At which order in the interaction does each density-matrix bound fail? CN₂O₂ (SMILES N#C[N+](=O)[O-]), (8e, 8o)

The model geometry is planar C2v, with these bond lengths in Å: C–N1 1.14; C–N2 1.42; N2–O1, N2–O2 1.20. Angles: N1–C–N2 180°, O1–N2–C 116°. H is the Coulomb Hamiltonian of 8 electrons in the 8 active orbitals of a ¹A₁ CASSCF/cc-pVDZ solution, with 14 inner orbitals (9 a₁, 1 b₁, 4 b₂) kept full. The orbitals listed are the canonical Hartree–Fock orbitals of this H. This finite model is defined by its integrals in double precision, and its lower bounds say nothing about the continuum.

Orbitals (C2v labels; main atomic weights):
1 (a₁): σ(C–N1); N1 2p 57%, C 2s 19%
2 (b₂): in-plane π(C–N1); N1 2p 53%, C 2p 47%
3 (b₁): π(C–N1); N1 2p 50%, C 2p 48%
4 (a₂): nonbonding π; O 2p 99%
5 (b₁): π*(N–O); O 2p 54%, N2 2p 28%
6 (b₂): in-plane π*(C–N1); C 2p 50%, N1 2p 46%
7 (b₁): π*(C–N); C 2p 45%, N1 2p 38%
8 (a₁): σ*(C–N1); C 2s 45%, N1 2p 24%

The determinant Φ with occupations |22220000⟩ lies at −296.3115 hartree. E is H's lowest singlet eigenvalue, in millihartree (mEh) from there, and −E will be called the correlation energy. Now let F be Φ's Fock operator and H(λ) = F + λ(H − F), with integrals again in double precision. E(λ) is its lowest singlet eigenvalue minus ⟨Φ|H(λ)|Φ⟩. How do the lower bounds on E(λ)/λ² depend on λ?

Energy bounds are rounded outwards (lower ones down, upper ones up). The gaps and percentages that follow come from the printed numbers.

⟨H⟩ is linear in the one- and two-electron density matrices (the moments), so its minimum under conditions that every state obeys is a lower bound, here certified in interval arithmetic. The minimizing moments are called the optimum. With annihilators a, occupations n = a†a and their total N, ⟨B†B⟩ ≥ 0 for any linear combination B of monomials aa (D), a†a† (Q) or a†a (G). For aaa (T1) or a†aa (T2), the three-electron terms cancel in ⟨B†B + BB†⟩ ≥ 0. The moments are spin-invariant, and obey the sum rules ⟨X(N − 8)⟩ = ⟨XS_z⟩ = 0 for X = 1 or a†a.

The orbital energies are −1004, −550, −548, −491, 68, 310, 363, 946 mEh. As λ → 0, E/λ² tends to the MP2 energy. In it, moving electrons i,j → a,b gives −c(x² + y² − xy)/Δ, with the repulsion integrals x = (i,a|j,b) and y = (i,b|j,a), the rise Δ in orbital energies, and c = 1, 2 or 4 orderings of the indices. The largest terms are:
2,3 → 6,7: (2,6|3,7) = −123 and (2,7|3,6) = −15, so −4×(123² + 15² − 123×15)/1771 = −30.5
4,4 → 5,5: (4,5|4,5) = 176, so −176²/1118 = −27.7
1,2 → 6,8: (1,6|2,8) = 30 and (1,8|2,6) = 132, so −4×(30² + 132² − 30×132)/2810 = −20.4
2,2 → 6,6: (2,6|2,6) = 169, so −169²/1720 = −16.6
1,3 → 7,8: (1,7|3,8) = −29 and (1,8|3,7) = −120, so −4×(29² + 120² − 29×120)/2861 = −16.4
3,3 → 7,7: (3,7|3,7) = 140, so −140²/1822 = −10.8
2,3 → 5,6: (2,5|3,6) = 6 and (2,6|3,5) = 56, so −4×(6² + 56² − 6×56)/1476 = −7.7
From unrounded integrals, all terms add up to −152.11 (uncertified).

Bounds on E/λ², from above by the numerically exact full-CI state Ψ, with each gap as a share of that correlation energy. Pauli caps each spin orbital at one electron, and – was not solved. At λ = 2, the lowest state is no longer one that resembles Φ.
λ | weight of Φ | upper | D+Pauli | DQ | DG | DQG | DQG+T1 | DQG+T1+T2
1/32 | 0.99992 | −152.585 | −53842 (35187%) | −773 (407%) | −157.10 (3.0%) | −153.732 (0.75%) | −153.083 (0.33%) | –
1/16 | 0.99966 | −153.078 | −27509 (17871%) | −764 (399%) | −157.65 (3.0%) | −154.252 (0.77%) | −153.590 (0.33%) | –
1/8 | 0.9986 | −154.1238 | −14370 (9224%) | −748 (385%) | −158.84 (3.1%) | −155.377 (0.81%) | −154.682 (0.36%) | −154.1268 (0.0019%)
1/4 | 0.9941 | −156.4729 | −7824 (4900%) | −717 (358%) | −161.57 (3.3%) | −157.981 (0.96%) | −157.204 (0.47%) | −156.4929 (0.013%)
1/2 | 0.9736 | −162.4258 | −4616 (2742%) | −693 (327%) | −168.67 (3.8%) | −164.81 (1.5%) | −163.786 (0.84%) | −162.5570 (0.081%)
1 | 0.859 | −181.397 | −3184 (1655%) | −930 (413%) | −191.78 (5.7%) | −187.23 (3.2%) | −185.04 (2.0%) | −182.205 (0.45%)
2 | 0.000 | −285.56 | −2118 (642%) | −1378 (383%) | −305.8 (7.1%) | −301.68 (5.6%) | −292.24 (2.3%) | −288.15 (0.91%)
−1/2 | 0.9810 | −146.4039 | −7337 (4911%) | −956 (553%) | −151.43 (3.4%) | −148.61 (1.5%) | −147.831 (0.97%) | −146.4837 (0.055%)
−1 | 0.931 | −142.605 | −5099 (3476%) | −1540 (980%) | −150.48 (5.5%) | −148.20 (3.9%) | −147.05 (3.1%) | −143.118 (0.36%)
seconds at λ = 1 | – | – | 0.1 | 0.1 | 0.3 | 0.3 | 0.7 | 3.2

If a gap in E goes as λᵖ, then doubling λ multiplies the gap in E/λ² by 2ᵖ⁻².
conditions | λ | p
D+Pauli | 1/32 to 1/16 | 2 + log₂(27355.922/53689.415) = 1.0
DQ | 1/32 to 1/16 | 2 + log₂(610.922/620.415) = 2.0
DG | 1/32 to 1/16 | 2 + log₂(4.572/4.515) = 2.0
DQG | 1/32 to 1/16 | 2 + log₂(1.174/1.147) = 2.0
DQG+T1 | 1/32 to 1/16 | 2 + log₂(0.512/0.498) = 2.0
DQG+T1+T2 | 1/8 to 1/4 | 2 + log₂(0.0200/0.0030) = 4.7
To judge by these couplings: D+Pauli fails already at first order; DQ, DG, DQG and DQG+T1 get the second-order (MP2) term wrong; DQG+T1+T2 has an error that falls much faster than λ².

An eigenvalue is the least value of a condition's mean square over B with coefficients of norm 1. These are uncertified, like the moments below (– if above −10⁻⁵).
λ | 1/8 | 1/4 | 1/2 | 1 | 2 | −1/2 | −1
G at the DQ optimum | −0.042 | −0.14 | −0.40 | −1.8 | −3.0 | −0.65 | −3.0
T1 at the DQG optimum | −0.00002 | −0.00011 | −0.00062 | −0.0036 | −0.071 | −0.00075 | −0.0024
T2 at the DQG optimum | −0.00003 | −0.00016 | −0.0014 | −0.0066 | −0.14 | −0.0020 | −0.013

At λ = 1/4, the DQ optimum violates G, for example on orbitals 4 [nonbonding π] and 5 [π*(N–O)]. Take B₁ = a†₅↑a₄↓ and B₂ = a†₄↑a₅↓.
rounded mean of | Ψ | DQ
B₁†B₁ = n₄↓(1−n₅↑) = n₄↓ − n₄↓n₅↑ | 0.997 | 0.990
B₂†B₂ = (1−n₄↑)n₅↓ = n₅↓ − n₄↑n₅↓ | 0.002 | −0.001
B₁†B₂ = a†₄↓a₅↑a†₄↑a₅↓ = −a†₄↑a†₄↓a₅↓a₅↑ | 0.044 | 0.096
The last column's −0.001 for B₂ is already impossible, and the cross term makes it worse. For B = B₁ − 7B₂, ⟨B†B⟩ = 0.990 − 49×0.001 − 14×0.096 = −0.403, against 0.479 in Ψ.

At λ = 1/4, the DQG optimum violates T1, for example on orbitals 1 [σ(C–N1)], 3 [π(C–N1)], 5 [π*(N–O)], 7 [π*(C–N)] and 8 [σ*(C–N1)]. Take B₁ = a₈↑a₅↑a₃↑ and B₂ = a₇↑a₅↑a₁↑ (braces are anticommutators).
rounded mean of | Ψ | DQG
{B₁†, B₁} = n₃↑n₅↑n₈↑ + (1−n₃↑)(1−n₅↑)(1−n₈↑) = 1 − n₃↑ − n₅↑ − n₈↑ + n₃↑n₅↑ + n₃↑n₈↑ + n₅↑n₈↑ | 0.00113 | 0.00109
{B₂†, B₂} = n₁↑n₅↑n₇↑ + (1−n₁↑)(1−n₅↑)(1−n₇↑) | 0.00047 | 0.00037
{B₁†, B₂} = [n₅↑ + (1−n₅↑)]a†₃↑a†₈↑a₇↑a₁↑ = a†₃↑a†₈↑a₇↑a₁↑ | 0.00069 | 0.00070
In the last column the cross term's size exceeds the Cauchy–Schwarz limit √(0.00109×0.00037) = 0.00064. For B = B₁ − 2B₂, ⟨B†B + BB†⟩ = 0.00109 + 4×0.00037 − 4×0.00070 = −0.00023, against 0.00025 in Ψ.

At λ = 1/4, the DQG optimum violates T2, for example on orbitals 1 [σ(C–N1)], 2 [in-plane π(C–N1)], 4 [nonbonding π], 6 [in-plane π*(C–N1)] and 8 [σ*(C–N1)]. Take B₁ = a†₈↓a₆↓a₄↑ and B₂ = a†₁↓a₄↑a₂↓.
rounded mean of | Ψ | DQG
{B₁†, B₁} = n₄↑n₆↓(1−n₈↓) + (1−n₄↑)(1−n₆↓)n₈↓ = n₈↓ + n₄↑n₆↓ − n₄↑n₈↓ − n₆↓n₈↓ | 0.00148 | 0.00147
{B₂†, B₂} = (1−n₁↓)n₂↓n₄↑ + n₁↓(1−n₂↓)(1−n₄↑) | 0.00049 | 0.00039
{B₁†, B₂} = −[n₄↑ + (1−n₄↑)]a†₁↓a†₆↓a₈↓a₂↓ = −a†₁↓a†₆↓a₈↓a₂↓ | 0.00079 | 0.00080
In the last column the cross term's size exceeds the Cauchy–Schwarz limit √(0.00147×0.00039) = 0.00076. For B = B₁ − 2B₂, ⟨B†B + BB†⟩ = 0.00147 + 4×0.00039 − 4×0.00080 = −0.00017, against 0.00028 in Ψ.

At λ = 2, the DQ optimum violates G, for example on orbitals 2 [in-plane π(C–N1)], 3 [π(C–N1)], 6 [in-plane π*(C–N1)] and 7 [π*(C–N)]. Take B₁ = a†₃↓a₇↓ and B₂ = a†₂↑a₆↑.
rounded mean of | Ψ | DQ
B₁†B₁ = (1−n₃↓)n₇↓ = n₇↓ − n₃↓n₇↓ | 0.217 | −0.047
B₂†B₂ = (1−n₂↑)n₆↑ = n₆↑ − n₂↑n₆↑ | 0.249 | −0.076
B₁†B₂ = a†₇↓a₃↓a†₂↑a₆↑ = −a†₂↑a†₇↓a₆↑a₃↓ | 0.074 | 1.407
The last column's −0.076 for B₂ is already impossible, and the cross term makes it worse. For B = B₁ − B₂, ⟨B†B⟩ = −0.047 − 0.076 − 2×1.407 = −2.937, against 0.318 in Ψ.

At λ = −1, the DG optimum violates Q, for example on orbitals 2 [in-plane π(C–N1)], 4 [nonbonding π] and 6 [in-plane π*(C–N1)]. Take B₁ = a†₆↑a†₆↓, B₂ = a†₄↑a†₄↓ and B₃ = a†₂↑a†₂↓.
rounded mean of | Ψ | DG
B₁†B₁ = (1−n₆↑)(1−n₆↓) = 1 − n₆↑ − n₆↓ + n₆↑n₆↓ | 0.9605 | 0.9580
B₂†B₂ = (1−n₄↑)(1−n₄↓) = 1 − n₄↑ − n₄↓ + n₄↑n₄↓ | 0.0124 | 0.0128
B₃†B₃ = (1−n₂↑)(1−n₂↓) = 1 − n₂↑ − n₂↓ + n₂↑n₂↓ | 0.0084 | 0.0095
B₁†B₂ = a₆↓a₆↑a†₄↑a†₄↓ = a†₄↑a†₄↓a₆↓a₆↑ | 0.0004 | −0.0061
B₁†B₃ = a₆↓a₆↑a†₂↑a†₂↓ = a†₂↑a†₂↓a₆↓a₆↑ | 0.0883 | 0.1007
B₂†B₃ = a₄↓a₄↑a†₂↑a†₂↓ = a†₂↑a†₂↓a₄↓a₄↑ | 0.0002 | 0.0060
For B = B₁ + 3B₂ − 7B₃, the last column gives ⟨B†B⟩ = 0.9580 + 9×0.0128 + 49×0.0095 − 6×0.0061 − 14×0.1007 − 42×0.0060 = −0.1597, against 0.2415 in Ψ.

The DQ gap is 72 times the DG gap with repulsion (λ = 1), and 177 times it with attraction (λ = −1).